A sum of squares for free fermions on an infinite decorated chain of four sites per cell

The c are fermion operators, and n = c†c. The number of particles is free. H is the sum of h over all shifts of the site numbers by multiples of 4. Enclose the ground-state energy per cell, e₀, for
  h = n₄ + (2c†₁c₂ + 2c†₁c₃ + c†₂c₅ + 2c†₂c₆ − 3c†₃c₄ + c†₃c₆ + h.c.)

Bounds are rounded outwards (lower ones down, upper ones up). Percentages come from the rounded numbers as printed.

The aim is to write the energy as a constant plus squares A†A, whose means cannot be negative. H is unchanged by complex conjugation and shifts. Average the ground state over the group that these generate, and write ≃ between operators that then have equal means. Then h ≃ n₄ + 4c†₁c₂ + 4c†₁c₃ + 2c†₂c₅ + 4c†₂c₆ − 6c†₃c₄ + 2c†₃c₆. Take
  A₁ = 5c₁ + 3c₂ + 12c₃ − 11c₄ + 2c₆
    A₁†A₁ = 25n₁ + 9n₂ + 144n₃ + 121n₄ + 4n₆ + (15c†₁c₂ + 60c†₁c₃ − 55c†₁c₄ + 10c†₁c₆ + 36c†₂c₃ − 33c†₂c₄ + 6c†₂c₆ − 132c†₃c₄ + 24c†₃c₆ − 22c†₄c₆ + h.c.) ≃ 25n₁ + 13n₂ + 144n₃ + 121n₄ + 30c†₁c₂ + 120c†₁c₃ − 110c†₁c₄ + 20c†₁c₆ + 72c†₂c₃ − 66c†₂c₄ + 12c†₂c₆ − 264c†₃c₄ + 48c†₃c₆ − 44c†₄c₆
  A₂ = c₁ + 7c₂ + 7c₅ + 9c₆ + 3c₈ + 3c₉
    A₂†A₂ = n₁ + 49n₂ + 49n₅ + 81n₆ + 9n₈ + 9n₉ + (7c†₁c₂ + 7c†₁c₅ + 9c†₁c₆ + 3c†₁c₈ + 3c†₁c₉ + 49c†₂c₅ + 63c†₂c₆ + 21c†₂c₈ + 21c†₂c₉ + 63c†₅c₆ + 21c†₅c₈ + 21c†₅c₉ + 27c†₆c₈ + 27c†₆c₉ + 9c†₈c₉ + h.c.) ≃ 59n₁ + 130n₂ + 9n₄ + 140c†₁c₂ + 42c†₁c₄ + 56c†₁c₅ + 18c†₁c₆ + 6c†₁c₈ + 6c†₁c₉ + 54c†₂c₄ + 152c†₂c₅ + 126c†₂c₆ + 42c†₂c₈ + 42c†₂c₉ + 18c†₄c₅
  A₃ = 7c†₁ − 3c†₂ − 12c†₃ − 7c†₄ + 4c†₆
    A₃†A₃ = 267 − 49n₁ − 9n₂ − 144n₃ − 49n₄ − 16n₆ + (21c†₁c₂ + 84c†₁c₃ + 49c†₁c₄ − 28c†₁c₆ − 36c†₂c₃ − 21c†₂c₄ + 12c†₂c₆ − 84c†₃c₄ + 48c†₃c₆ + 28c†₄c₆ + h.c.) ≃ 267 − 49n₁ − 25n₂ − 144n₃ − 49n₄ + 42c†₁c₂ + 168c†₁c₃ + 98c†₁c₄ − 56c†₁c₆ − 72c†₂c₃ − 42c†₂c₄ + 24c†₂c₆ − 168c†₃c₄ + 96c†₃c₆ + 56c†₄c₆
  A₄ = c†₁ + 7c†₂ + 5c†₅ − 9c†₆ + 3c†₈ + 3c†₉
    A₄†A₄ = 174 − n₁ − 49n₂ − 25n₅ − 81n₆ − 9n₈ − 9n₉ − (7c†₁c₂ + 5c†₁c₅ − 9c†₁c₆ + 3c†₁c₈ + 3c†₁c₉ + 35c†₂c₅ − 63c†₂c₆ + 21c†₂c₈ + 21c†₂c₉ − 45c†₅c₆ + 15c†₅c₈ + 15c†₅c₉ − 27c†₆c₈ − 27c†₆c₉ + 9c†₈c₉ + h.c.) ≃ 174 − 35n₁ − 130n₂ − 9n₄ + 76c†₁c₂ − 30c†₁c₄ − 40c†₁c₅ + 18c†₁c₆ − 6c†₁c₈ − 6c†₁c₉ + 54c†₂c₄ − 16c†₂c₅ + 126c†₂c₆ − 42c†₂c₈ − 42c†₂c₉ − 18c†₄c₅
Let W = A₁†A₁ + A₂†A₂ + A₃†A₃ + A₄†A₄, and compare it with the energy term by term:
operator | coefficient in W | in 72h
c†₁c₂ | 30 + 140 + 42 + 76 = 288 | 288
c†₁c₃ | 120 + 168 = 288 | 288
c†₂c₅ | 152 − 16 = 136 | 144
c†₂c₆ | 12 + 126 + 24 + 126 = 288 | 288
c†₃c₄ | −264 − 168 = −432 | −432
c†₃c₆ | 48 + 96 = 144 | 144
n₄ | 121 + 9 − 49 − 9 = 72 | 72
n₁ | 25 + 59 − 49 − 35 = 0 | 0
c†₁c₄ | −110 + 42 + 98 − 30 = 0 | 0
c†₁c₆ | 20 + 18 − 56 + 18 = 0 | 0
n₂ | 13 + 130 − 25 − 130 = −12 | 0
c†₂c₃ | 72 − 72 = 0 | 0
c†₂c₄ | −66 + 54 − 42 + 54 = 0 | 0
n₃ | 144 − 144 = 0 | 0
c†₄c₆ | −44 + 56 = 12 | 0
c†₁c₅ | 56 − 40 = 16 | 0
c†₁c₈ | 6 − 6 = 0 | 0
c†₁c₉ | 6 − 6 = 0 | 0
c†₂c₈ | 42 − 42 = 0 | 0
c†₂c₉ | 42 − 42 = 0 | 0
c†₄c₅ | 18 − 18 = 0 | 0
1 | 267 + 174 = 441 | 0
So 72h ≃ W − 441 + 12n₂ − 16c†₁c₅ + 8c†₂c₅ − 12c†₄c₆. As ⟨W⟩ ≥ 0 and products of n's have means in [0, 1] and the other terms in [−½, ½], e₀ ≥ (−441 − 8 − 4 − 6)/72 = −51/8 = −6.375.

For an upper bound, take the state (unnormalized; a ket lists its sites' occupations, and its own creation operators stand in the order of those sites), repeated every four sites:
  2|1100⟩ − 4|1010⟩ − 4|1001⟩ + 5|0110⟩ + 4|0101⟩ + |0011⟩ on sites 1, 2, 3 and 4, with ⟨c†₁c₂⟩ = −6/13, ⟨c†₁c₃⟩ = −7/39, ⟨c†₃c₄⟩ = 6/13, ⟨n₄⟩ = 11/26
The blocks are created one after another. Between two of them, hopping has mean 0, and densities are independent. This gives 4·(−6/13) + 4·(−7/39) − 6·(6/13) = −16/3 from the hopping and 11/26 from the site terms. So ⟨h⟩ = −383/78 ≤ −4.9102.

Hence −6.375 ≤ e₀ ≤ −4.9102, a gap of 27% of the energy that the trial state gains by hopping (5.333). A ring of 12 sites gives −5.518 (uncertified).